Proving Temple's hypothesis for ¹A₁, ³B₂ and ¹B₂ in He₃⁴⁺ (isosceles triangle with apex angle 120°, R = 2 bohr)

Two electrons move in the continuum around fixed nuclei: He(1) and He(3) are each a distance R from He(2), at an angle of 120°, where R = 2. In atomic units Ĥ = h₁ + h₂ + 1/r₁₂, with h = −∇²/2 − 2/r_He(1) − 2/r_He(2) − 2/r_He(3). Energies omit the nuclear repulsion, 2·4/2 + 4/3.464 ≈ 5.155. The point group is C2v, with He(1) at (0, 1.73, −0.33), He(2) at (0, 0, 0.67) and He(3) at (0, −1.73, −0.33). In each of the sectors ¹A₁ (totally symmetric), ³B₂ (transforming like y) and ¹B₂, the levels are E₀ ≤ E₁ ≤ …, with each multiplet counted once. How much repulsion must a bound on E₁ keep for Temple's inequality to bound E₀?

Bounds are rounded outwards (lower ones and ρ down, upper ones up). Gaps and widths come from the printed numbers, and the gaps are rounded up.

For a normalized ψ of K symmetrized correlated Gaussians, λ = ⟨Ĥ⟩ is an upper bound and r = (Ĥ − λ)ψ is the residual. If λ < ρ ≤ E₁, then (Ĥ − E₀)(Ĥ − ρ) ≥ 0, which gives Temple's E₀ ≥ λ − ‖r‖²/(ρ − λ). Even with half its kinetic energy, h is certified to stay above −6.8. So with T the electrons' kinetic energy and any s > 0, Ĥ + c ≥ (T + s)/2 for c = 13.6 + s/2. Dividing the product by Ĥ + c discounts the residual's short wavelengths, and gives the weighted bound E₀ ≥ λ − μ(ρ + c)/(ρ − λ) for a certified μ ≥ 2⟨r|(T + s)⁻¹|r⟩. Both norms are rounded up far enough to cover the rounding of λ.

The states of h below −1.13 are counted by the eigenvalues above 1 of its Birman–Schwinger kernel. Expanding that in 1518 Sturmians, with a bound on the rest, shows that eigenvalue number 18 is at most 0.972, so there are only 17: 8×a₁ + 4×b₂ + 4×b₁ + a₂. Gaussian orbitals |i⟩ approximate those, and 3×b₂ + 4×a₁ + a₂ + 2×b₁ more, marked °, allow for correlation. Bounds on their residuals prove h ≥ Σ eᵢ|i⟩⟨i| − 1.13(1 − P), where P projects on all 27. These are the main ones used below, with their radius about the centre of charge, their mean inverse distance from each kind of centre (which shows where they sit) and their e:

orbital | √⟨r²⟩ | ⟨1/r_He(1)⟩ | ⟨1/r_He(2)⟩ | e
1a₁ | 1.17 | 0.62 | 1.70 | −4.101
1b₂ | 1.85 | 1.15 | 0.54 | −3.595
2a₁ | 1.78 | 1.06 | 0.93 | −3.420
2b₂ | 2.1 | 0.56 | 0.68 | −1.929
4a₁ | 2.5 | 0.41 | 0.62 | −1.788
5a₁ | 2.6 | 0.46 | 0.57 | −1.579
3b₂ | 2.9 | 0.48 | 0.43 | −1.571
6a₁ | 3.1 | 0.39 | 0.44 | −1.430
4b₂ | 2.9 | 0.51 | 0.37 | −1.426
5b₂° | 2.6 | 0.56 | 0.62 | −0.985
6b₂° | 2.9 | 0.55 | 0.52 | −0.805
10a₁° | 2.4 | 0.62 | 1.28 | −0.750
7b₂° | 2.8 | 1.02 | 0.41 | −0.563

Without repulsion a configuration has its bare energy, the sum of its e. A state with an electron outside P is only known to lie above −4.101 − 1.13 = −5.231, a ceiling on every bound from these orbitals. Bazley's projection restores part of the repulsion: by Cauchy–Schwarz, 1/r₁₂ is at least the operator that is (Q r₁₂ Q)⁻¹ on a set Q of configurations and 0 elsewhere, so that replacement lowers every level. A bound is set either by an eigenvalue of the matrix inside Q or by something left outside. Q starts from the lowest two configurations. Each later step adds the lowest one outside if that holds the bound down, and otherwise the one that gains most at that step. The first few give a certificate: with their bare energies D on a diagonal and a rounded matrix M ≥ Q r₁₂ Q, completing squares in D + M⁻¹ − x leaves as many negative ones as there are eigenvalues below x. That is done with the exact M⁻¹ and shown rounded, without terms under 0.0005, and rounding M and x can leave it a little below the table's row for the same configurations. The conclusions use each table's last row, and not these short certificates. Each table also shows how far below λ the two bounds on E₀ fall with that ρ, rounded up.

¹A₁ has 12·13/2 (a₁⊗a₁) + 7·8/2 (b₂⊗b₂) + 6·7/2 (b₁⊗b₁) + 2·3/2 (a₂⊗a₂) = 130 configurations. With K = 256 (48 s), λ = −7.4099748, ‖r‖² = 0.0923, s = 2, c = 14.6 and μ = 5.28×10⁻⁶.

added to Q | its bare energy | ρ set by | ρ | ρ − λ | Temple gap | weighted gap
nothing |  | 1a₁ 2a₁ | −7.521 | −0.1110252 | no bound | no bound
(1a₁)² | −4.101 − 4.101 = −8.202 | Q's matrix | −7.480 | −0.0700252 | no bound | no bound
1a₁ 2a₁ | −4.101 − 3.420 = −7.521 | (1b₂)² | −7.190 | 0.2199748 | 0.420 | 0.0001779
(1b₂)² | −3.595 − 3.595 = −7.190 | Q's matrix | −6.894 | 0.5159748 | 0.179 | 0.0000789
1a₁ 4a₁ | −4.101 − 1.788 = −5.889 | Q's matrix | −6.889 | 0.5209748 | 0.178 | 0.0000782
1a₁ 5a₁ | −4.101 − 1.579 = −5.680 | Q's matrix | −6.884 | 0.5259748 | 0.176 | 0.0000775
1a₁ 10a₁° | −4.101 − 0.750 = −4.851 | Q's matrix | −6.878 | 0.5319748 | 0.174 | 0.0000767
all 130 |  | Q's matrix | −6.840 | 0.5699748 | 0.162 | 0.0000719

In this order it takes two configurations to lift ρ above λ. For the first three, with x = −6.895:

rows of M | rows of M⁻¹, to four decimals | diagonal of D + M⁻¹ − x
1.385  −0.487  0.279 | 0.8007  0.2024  −0.0370 | −0.5063
−0.487  1.799  −0.696 | 0.2024  0.6835  0.1882 | 0.0575
0.279  −0.696  2.228 | −0.0370  0.1882  0.5122 | 0.2172

The quadratic form is about −0.506(v₁ − 0.400v₂ + 0.073v₃)² + 0.220(v₃ + 0.788v₂)² + 0.0017v₂². Outside Q nothing is below (2a₁)² at −6.840, so E₁ ≥ −6.895, against the table's −6.894.

³B₂ has 12·7 (a₁⊗b₂) + 6·2 (b₁⊗a₂) = 96 configurations. With K = 256 (49 s), λ = −7.2402466, ‖r‖² = 0.0855, s = 2, c = 14.6 and μ = 2.49×10⁻⁶.

added to Q | its bare energy | ρ set by | ρ | ρ − λ | Temple gap | weighted gap
nothing |  | 1b₂ 2a₁ | −7.015 | 0.2252466 | 0.380 | 0.0000839
1a₁ 1b₂ | −4.101 − 3.595 = −7.696 | 1b₂ 2a₁ | −7.015 | 0.2252466 | 0.380 | 0.0000839
1b₂ 2a₁ | −3.595 − 3.420 = −7.015 | Q's matrix | −6.673 | 0.5672466 | 0.151 | 0.0000348
2a₁ 2b₂ | −3.420 − 1.929 = −5.349 | Q's matrix | −6.667 | 0.5732466 | 0.150 | 0.0000345
2a₁ 3b₂ | −3.420 − 1.571 = −4.991 | Q's matrix | −6.661 | 0.5792466 | 0.148 | 0.0000342
2a₁ 6b₂° | −3.420 − 0.805 = −4.225 | Q's matrix | −6.657 | 0.5832466 | 0.147 | 0.0000340
2a₁ 5b₂° | −3.420 − 0.985 = −4.405 | Q's matrix | −6.656 | 0.5842466 | 0.147 | 0.0000339
all 96 |  | Q's matrix | −6.650 | 0.5902466 | 0.145 | 0.0000336

Dropping the repulsion already gives ρ > λ. For the first three, with x = −6.669:

rows of M | rows of M⁻¹, to four decimals | diagonal of D + M⁻¹ − x
2.38  −0.53  −0.23 | 0.4428  0.0801  0.0495 | −0.5842
−0.53  3.14  −0.34 | 0.0801  0.3375  0.0510 | −0.0085
−0.23  −0.34  2.61 | 0.0495  0.0510  0.3941 | 1.7141

The quadratic form is about 1.714(v₃ + 0.029v₁ + 0.030v₂)² − 0.586(v₁ − 0.134v₂)² + 0.0006v₂². Outside Q nothing is below 1a₁ 2b₂ at −6.030, so E₁ ≥ −6.669, against the table's −6.667.

¹B₂ has 12·7 (a₁⊗b₂) + 6·2 (b₁⊗a₂) = 96 configurations. With K = 256 (47 s), λ = −7.0851884, ‖r‖² = 0.0932, s = 2, c = 14.6 and μ = 3.46×10⁻⁶.

added to Q | its bare energy | ρ set by | ρ | ρ − λ | Temple gap | weighted gap
nothing |  | 1b₂ 2a₁ | −7.015 | 0.0701884 | 1.33 | 0.0003740
1a₁ 1b₂ | −4.101 − 3.595 = −7.696 | 1b₂ 2a₁ | −7.015 | 0.0701884 | 1.33 | 0.0003740
1b₂ 2a₁ | −3.595 − 3.420 = −7.015 | Q's matrix | −6.159 | 0.9261884 | 0.101 | 0.0000316
2a₁ 2b₂ | −3.420 − 1.929 = −5.349 | Q's matrix | −6.150 | 0.9351884 | 0.0997 | 0.0000313
2a₁ 4b₂ | −3.420 − 1.426 = −4.846 | Q's matrix | −6.143 | 0.9421884 | 0.0990 | 0.0000311
2a₁ 7b₂° | −3.420 − 0.563 = −3.983 | Q's matrix | −6.136 | 0.9491884 | 0.0982 | 0.0000309
1b₂ 6a₁ | −3.595 − 1.430 = −5.025 | Q's matrix | −6.130 | 0.9551884 | 0.0976 | 0.0000307
all 96 |  | Q's matrix | −6.057 | 1.0281884 | 0.0907 | 0.0000288

Dropping the repulsion already gives ρ > λ. For the first three, with x = −6.151:

rows of M | rows of M⁻¹, to four decimals | diagonal of D + M⁻¹ − x
1.812  −0.454  0.021 | 0.6033  0.2058  0.0138 | −0.9417
−0.454  1.346  −0.223 | 0.2058  0.8247  0.0748 | −0.0393
0.021  −0.223  2.401 | 0.0138  0.0748  0.4233 | 1.2253

The quadratic form is about 1.225(v₃ + 0.011v₁ + 0.061v₂)² − 0.942(v₁ − 0.218v₂)² + 0.0008v₂². Outside Q nothing is below 1a₁ 2b₂ at −6.030, so E₁ ≥ −6.151, against the table's −6.150.

Below, E₀ is enclosed by λ and the smallest gap. Separate Ritz calculations bound E₁ from above. The width of E₀'s enclosure is given relative to the ionization energy (the ion's ground energy, from a separate trial function, less this level's upper bound: −4.099 + 7.409 = 3.310 for ¹A₁, −4.099 + 7.240 = 3.141 for ³B₂, −4.099 + 7.085 = 2.986 for ¹B₂).

sector | leading configurations of E₀ → E₁ (uncertified) | E₀ | width | E₁ | E₁ − E₀
¹A₁ | (1a₁)² (77%) → (1b₂)² (42%) | [−7.4100467, −7.4099748] | 0.0022% | [−6.84, −6.803] | [0.569, 0.608]
³B₂ | 1a₁ 1b₂ (97%) → 1b₂ 2a₁ (97%) | [−7.2402802, −7.2402466] | 0.0011% | [−6.65, −6.644] | [0.590, 0.597]
¹B₂ | 1a₁ 1b₂ (93%) → 1b₂ 2a₁ (85%) | [−7.0852172, −7.0851884] | 0.00096% | [−6.057, −5.960] | [1.028, 1.126]

The lowest triplet is ³B₂, as the same methods give ³A₁ ≥ −7.023, ³B₁ ≥ −5.782 and ³A₂ ≥ −5.423.